Effective mass along ∇x from the ground state's density, in a hexagonal lattice with plane group p3

In the infinite continuum, H = −∇² + (∇²√ρ)/√ρ has ground state √ρ, where

ρ = 1 + 0.2 C₁ − 0.2 C₂ + 0.2 C₃ − 0.1 C₄
C₁ = cos x + cos y + cos(x − y)
C₂ = sin x − sin y − sin(x − y)
C₃ = sin(2x − y) − sin(x − 2y) − sin(x + y)
C₄ = sin 2x − sin 2y − sin(2x − 2y)

The coordinates are the phases of the reciprocal basis vectors, in which ∇² = ∂x² + ∂x∂y + ∂y². For small k along ∇x the lowest band is φ|k|². Bound φ = m/m*, which is also a mean-field condensate's superfluid fraction at this density.

Bounds are rounded outwards (lower ones down, upper ones up). Percentages come from the printed numbers.

For periodic u, the state √ρ exp(iκ(x + u)) has energy κ²J, where J = ⟨ρ|∇(x + u)|²⟩ is a mean over the cell. The best u is exact to order κ², so φ = min J. Subdividing the cell proves 0.22 ≤ ρ ≤ 1.76, so φ ≥ 0.22. By Cauchy–Schwarz, any conserved current also gives a lower bound. A uniform one gives φ ≥ 1/⟨1/ρ⟩ ≥ 0.75. At fixed x, ρ averages to 1 + 0.2 cos x − 0.2 sin x − 0.1 sin 2x, so the best u(x) gives the harmonic mean of that, φ ≤ 0.96.

Any u has a residual r = ∇·ρ∇(x + u), and correcting it would lower J by exactly ⟨r (−∇·ρ∇)⁻¹ r⟩. Replacing ρ there by its extremes puts the minimum between J − R/0.22 and J − R/1.76, where R = ⟨r (−∇²)⁻¹ r⟩. These 37 waves are needed, with −∇²f = tf:

wave | t | mean square
f₁ = cos x | 1 | 1/2
f₂ = sin x | 1 | 1/2
f₃ = cos(x − y) | 1 | 1/2
f₄ = sin(x − y) | 1 | 1/2
f₅ = cos y | 1 | 1/2
f₆ = sin y | 1 | 1/2
f₇ = cos(2x − y) | 3 | 1/2
f₈ = cos(x + y) | 3 | 1/2
f₉ = cos 2x | 4 | 1/2
f₁₀ = cos(2x − 2y) | 4 | 1/2
f₁₁ = cos 2y | 4 | 1/2
f₁₂ = sin(2x − y) | 3 | 1/2
f₁₃ = sin(x + y) | 3 | 1/2
f₁₄ = sin(x − 2y) | 3 | 1/2
f₁₅ = sin 2x | 4 | 1/2
f₁₆ = sin(2x − 2y) | 4 | 1/2
f₁₇ = sin 2y | 4 | 1/2
f₁₈ = cos(3x − y) | 7 | 1/2
f₁₉ = sin(3x − y) | 7 | 1/2
f₂₀ = cos(3x − 2y) | 7 | 1/2
f₂₁ = sin(3x − 2y) | 7 | 1/2
f₂₂ = cos(2x + y) | 7 | 1/2
f₂₃ = sin(2x + y) | 7 | 1/2
f₂₄ = sin(2x − 3y) | 7 | 1/2
f₂₅ = cos(x + 2y) | 7 | 1/2
f₂₆ = sin(x + 2y) | 7 | 1/2
f₂₇ = sin(x − 3y) | 7 | 1/2
f₂₈ = cos 3x | 9 | 1/2
f₂₉ = sin 3x | 9 | 1/2
f₃₀ = sin(3x − 3y) | 9 | 1/2
f₃₁ = sin 3y | 9 | 1/2
f₃₂ = sin(4x − 2y) | 12 | 1/2
f₃₃ = sin(2x + 2y) | 12 | 1/2
f₃₄ = sin(4x − y) | 13 | 1/2
f₃₅ = sin(4x − 3y) | 13 | 1/2
f₃₆ = sin(3x + y) | 13 | 1/2
f₃₇ = sin(x + 3y) | 13 | 1/2

∇x·∇C₁ = −f₂ − 0.5 f₄ − 0.5 f₆, ∇x·∇C₂ = f₁ − 0.5 f₃ − 0.5 f₅, ∇x·∇C₃ = 1.5 f₇ − 1.5 f₈ and ∇x·∇C₄ = 2 f₉ − f₁₀ − f₁₁. So u = 0 has r = −0.2 f₁ − 0.2 f₂ + 0.1 f₃ − 0.1 f₄ + 0.1 f₅ − 0.1 f₆ + 0.3 f₇ − 0.3 f₈ − 0.2 f₉ + 0.1 f₁₀ + 0.1 f₁₁ and R = 0.2²×(1/2)/1 + 0.2²×(1/2)/1 + 0.1²×(1/2)/1 + 0.1²×(1/2)/1 + 0.1²×(1/2)/1 + 0.1²×(1/2)/1 + 0.3²×(1/2)/3 + 0.3²×(1/2)/3 + 0.2²×(1/2)/4 + 0.1²×(1/2)/4 + 0.1²×(1/2)/4 ≈ 0.09750, giving 0.55 ≤ φ ≤ 0.95, which gains nothing from below. Next vary u in f₁, f₂, f₇ and f₈.

−∇·(C₁∇f₁) = (1/4) f₃ + (1/4) f₅ + (3/4) f₇ + (3/4) f₈ + f₉
−∇·(C₂∇f₁) = (1/4) f₄ + (1/4) f₆ − (3/4) f₁₂ − (3/4) f₁₃ + f₁₅
−∇·(C₃∇f₁) = −(1/4) f₄ + (1/4) f₆ − (1/2) f₁₆ + (1/2) f₁₇ + (5/4) f₁₉ − (5/4) f₂₃
−∇·(C₄∇f₁) = −(1/2) f₂ − f₂₁ − f₂₆ + (3/2) f₂₉
−∇·(C₁∇f₂) = (1/4) f₄ + (1/4) f₆ + (3/4) f₁₂ + (3/4) f₁₃ + f₁₅
−∇·(C₂∇f₂) = −(1/4) f₃ − (1/4) f₅ + (3/4) f₇ + (3/4) f₈ − f₉
−∇·(C₃∇f₂) = −(1/4) f₃ + (1/4) f₅ + (1/2) f₁₀ − (1/2) f₁₁ − (5/4) f₁₈ + (5/4) f₂₂
−∇·(C₄∇f₂) = −(1/2) f₁ + f₂₀ + f₂₅ − (3/2) f₂₈
−∇·(C₁∇f₇) = (3/4) f₁ + (3/4) f₃ + (3/2) f₉ + (3/2) f₁₀ + (9/4) f₁₈ + (9/4) f₂₀
−∇·(C₂∇f₇) = (3/4) f₂ − (3/4) f₄ − (3/2) f₁₅ + (3/2) f₁₆ + (9/4) f₁₉ − (9/4) f₂₁
−∇·(C₃∇f₇) = (3/4) f₁₃ + (3/4) f₁₄ − (9/4) f₂₉ − (9/4) f₃₀ + 3 f₃₂
−∇·(C₄∇f₇) = −(3/2) f₂₃ + (3/2) f₂₄ + 3 f₃₄ − 3 f₃₅
−∇·(C₁∇f₈) = (3/4) f₁ + (3/4) f₅ + (3/2) f₉ + (3/2) f₁₁ + (9/4) f₂₂ + (9/4) f₂₅
−∇·(C₂∇f₈) = (3/4) f₂ − (3/4) f₆ − (3/2) f₁₅ + (3/2) f₁₇ + (9/4) f₂₃ − (9/4) f₂₆
−∇·(C₃∇f₈) = −(3/4) f₁₂ + (3/4) f₁₄ + (9/4) f₂₉ + (9/4) f₃₁ − 3 f₃₃
−∇·(C₄∇f₈) = −(3/2) f₁₉ − (3/2) f₂₇ + 3 f₃₆ − 3 f₃₇

With coefficients c₁, c₂, c₇ and c₈, J = 1 + 0.2 c₁ + 0.2 c₂ − 0.3 c₇ + 0.3 c₈ + 0.5 c₁² + 0.05 c₁c₂ + 0.15 c₁c₇ + 0.15 c₁c₈ + 0.5 c₂² − 0.15 c₂c₇ − 0.15 c₂c₈ + 1.5 c₇² + 1.5 c₈². Near its minimum, u = −0.19 f₁ − 0.19 f₂ + 0.1 f₇ − 0.1 f₈ has J ≈ 0.932 and
r = −0.0005 f₁ − 0.0005 f₂ + 0.0945 f₃ − 0.1245 f₄ + 0.1435 f₅ − 0.0755 f₆ − 0.124 f₉ + 0.089 f₁₀ + 0.111 f₁₁ + 0.042 f₁₂ + 0.042 f₁₃ + 0.011 f₁₆ − 0.011 f₁₇ − 0.0925 f₁₈ + 0.1075 f₁₉ − 0.064 f₂₀ − 0.026 f₂₁ + 0.0925 f₂₂ − 0.1075 f₂₃ + 0.015 f₂₄ + 0.026 f₂₅ + 0.064 f₂₆ + 0.015 f₂₇ + 0.0285 f₂₈ + 0.0615 f₂₉ + 0.045 f₃₀ + 0.045 f₃₁ − 0.06 f₃₂ − 0.06 f₃₃ + 0.03 f₃₄ − 0.03 f₃₅ − 0.03 f₃₆ + 0.03 f₃₇.
Then R ≈ 0.03494 (its largest parts being 29% from f₅, 22% from f₄ and 13% from f₃), so 0.77 ≤ φ ≤ 0.92. The best u has the symmetry of ∇x·∇ρ, and all such waves up to a cutoff give:

symmetrized waves in u | J ≤ | φ ≥ | φ ≤ | width/(1 − φ) | time
18 with t ≤ 4 | 0.905 | 0.875 | 0.901 | 25% | 1 ms
42 with t ≤ 12 | 0.8963 | 0.8933 | 0.8959 | 2.5% | 1 ms
96 with t ≤ 27 | 0.89539 | 0.89508 | 0.89535 | 0.26% | 1 ms
222 with t ≤ 61 | 0.8952909 | 0.8952829 | 0.8952899 | 0.0067% | 7 ms
378 with t ≤ 103 | 0.89528813 | 0.89528781 | 0.89528810 | 0.00028% | 15 ms

So 1.11695888 ≤ m*/m ≤ 1.11695925. Second order in ρ − 1 gives 1 − 0.09750, which is provably too high, by about 6.9% of 1 − φ.

Changing the modulation gives:

ρ | second order | certified φ
1 + 0.1 C₁ − 0.1 C₂ + 0.1 C₃ − 0.05 C₄ | 0.976 | [0.975, 0.976]
1 − 0.1 C₁ + 0.1 C₂ − 0.1 C₃ + 0.05 C₄ | 0.976 | [0.974, 0.975]
1 − 0.2 C₂ + 0.2 C₃ − 0.1 C₄ | 0.933 | [0.925, 0.926]
1 + 0.2 C₁ + 0.2 C₃ − 0.1 C₄ | 0.933 | [0.927, 0.928]
1 + 0.2 C₁ − 0.2 C₂ − 0.1 C₄ | 0.933 | [0.934, 0.935]
1 + 0.2 C₁ − 0.2 C₂ + 0.2 C₃ | 0.910 | [0.890, 0.891]